²⁹Si in the d5/2–s1/2–d3/2 shell model with a contact force

²⁹Si is modelled as six protons and seven neutrons outside an inert ¹⁶O core, in the finite basis of the orbits 0d5/2, 1s1/2 and 0d3/2 at ε = 0, 0.9 and 5.1 MeV. They interact only through the contact force −C b³ δ(r₁ − r₂), for oscillator orbitals of length b, with C = 40 MeV for pairs of isospin 0 and 50 MeV for isospin 1. Bound the ground-state energy E, the lowest of 80,115 levels.

Bounds are rounded outwards (lower ones down, upper ones up). Gaps come from the printed numbers, and each set of other percentages is rounded to sum to 100%, counting any unlisted rest.

Diagonal elements of the interaction V, in MeV:
d5/2–d5/2, J = 0…5: −2.50, −1.09, −0.57, −0.61, −0.24, −0.95
d5/2–s1/2, J = 2, 3: −0.32, −0.79 (T = 0) and −0.60, 0 (T = 1)
d5/2–d3/2, J = 1…4: −2.40, −0.95, −0.50, −0.95 (T = 0) and 0, −0.29, 0, −0.95 (T = 1)
s1/2–s1/2, J = 0, 1: −2.03, −1.63
s1/2–d3/2, J = 1, 2: −0.79, −0.48 (T = 0) and 0, −0.40 (T = 1)
d3/2–d3/2, J = 0…3: −1.67, −0.80, −0.33, −0.80
Between J = 0 pairs in d5/2, s1/2, d3/2, V ≈ [−2.50, −0.86, −2.04; −0.86, −2.03, −0.70; −2.04, −0.70, −1.67].

Average over all determinants of protons (d5/2)⁶, neutrons (d5/2)⁶ (s1/2)¹. Pair counts times means of the unrounded V, isospin 0 then 1, are 21·(−0.857) + 45·(−0.500) for d5/2–d5/2 and 3·(−0.595) + 9·(−0.248) for d5/2–s1/2. With Σε = 0.9, this centroid gives E ≤ −43.61.

H is the sum over 78 pairs of V + (ε₁ + ε₂)/12, whose lowest eigenvalues, with their (J, T), are at least −4.360 (0, 1), −3.416 (1, 0), −1.588 (2, 1) and −1.396 (0, 1). So E ≥ 78·(−4.360) ≥ −340.08. By Sasaki's bound one pair state holds at most (13 − 1)/2 = 6 pairs, so filling the multiplets gives E ≥ 18·(−4.360) + 18·(−3.416) + 42·(−1.588) ≥ −206.67.

Minimizing ⟨H⟩ over two-body density matrices that obey necessary conditions gives a lower bound. Coupled to good angular momentum, the matrix has 63 entries, with ⟨T²⟩ ≥ 3/4. D, Q and G require ⟨O†O⟩ ≥ 0 for O = aa, a†a† and a†a, and T1 and T2 require ⟨O†O + OO†⟩ ≥ 0 for a†a†a† and a†a†a, in blocks labelled by the rank and isospin of O. Where a row's optimum clearly violates a block not yet imposed, one is named.
conditions | blocks, largest size | E ≥ | gap | violated eigenvalue | time
D | 10, 5 | −340.03 | 7701% | G(1, 0): −6.8 | 20 ms
DQ | 20, 5 | −244.98 | 5199% | G(1, 0): −4.5 | 40 ms
DG | 22, 8 | −53.58 | 162% | Q(3, 0): −0.20 | 40 ms
DQG | 32, 8 | −52.83 | 143% | T2(5/2, 1/2): −0.14 | 40 ms
+T1 | 45, 22 | −51.87 | 117% | T2(3/2, 1/2): −0.067 | 0.1 s
+T2 | 60, 66 | −50.58 | 83% | – | 0.6 s
From above, Hartree–Fock (0.2 s) gives −43.64 and diagonalization (80,115 states, 8 s) gives −47.41. So −50.58 ≤ E ≤ −47.41 MeV, with the lower bound from the +T2 row, whose own certificate isn't printed. Gaps to that upper bound are shares of 3.80 MeV, the trial state's gain below the centroid.

In the trial state, the DQG certificate's squares make up its gap of 5.42 MeV (G 85%, Q 11%, D 4%). Of its 12 G blocks, these matter most. Listed, from unrounded values, are the lowest eigenvalue at the DQ optimum, the MeV lost if the block is dropped, its squares' value in the trial state, and the main transitions in its leading square.
block | eigenvalue | loss | value | transitions
(1, 0) | −4.50 | 13 | 0.87 | 47% d3/2→d5/2, 32% d3/2→d3/2, 10% s1/2→s1/2
(1, 1) | −1.17 | 5.0 | 1.40 | 50% d3/2→d5/2, 22% d5/2→d5/2, 12% s1/2→s1/2
(3, 0) | −4.50 | 3.3 | 0.56 | 52% d3/2→d5/2, 23% d3/2→d3/2, 22% d5/2→d5/2
(2, 0) | −4.27 | 1.8 | 0.96 | 55% d3/2→s1/2, 20% s1/2→d5/2, 13% d5/2→s1/2
(2, 1) | −1.11 | 0.51 | 0.23 | 51% d3/2→d5/2, 19% d3/2→s1/2, 14% s1/2→d5/2
(4, 0) | −4.19 | 0.38 | 0.19 | 83% d3/2→d5/2, 17% d5/2→d3/2
(3, 1) | −1.17 | 0.036 | 0.26 | 26% d3/2→d5/2, 26% d5/2→d5/2, 22% d3/2→d3/2

The orbits' occupations (uncertified), and the number of pairs in the fullest J = 0 isotriplet, with I the total spin:
optimum | d5/2 | s1/2 | d3/2 | pairs | ⟨I²⟩
DQ | 6.80 | 2.20 | 4.00 | 55.24 | −556.4
DQG | 9.07 | 2.58 | 1.35 | 3.41 | 0.1
+T1 | 9.01 | 2.76 | 1.23 | 3.64 | 0.2
+T2 | 9.48 | 2.71 | 0.81 | 3.43 | 1.4
Hartree–Fock | 12.00 | 1.00 | 0.003 | 3.00 | 0.8
diagonalization | 10.48 | 1.91 | 0.61 | 3.10 | 0.8

With ⟨H⟩ ≤ −47.41 added, the last rung proves that the lowest state has, on average, 7.21 to 11.64 nucleons in d5/2, 0.29 to 4.00 in s1/2 and 0.02 to 2.60 in d3/2. So d5/2 holds at least 0.36 fewer than the 12 of simple filling.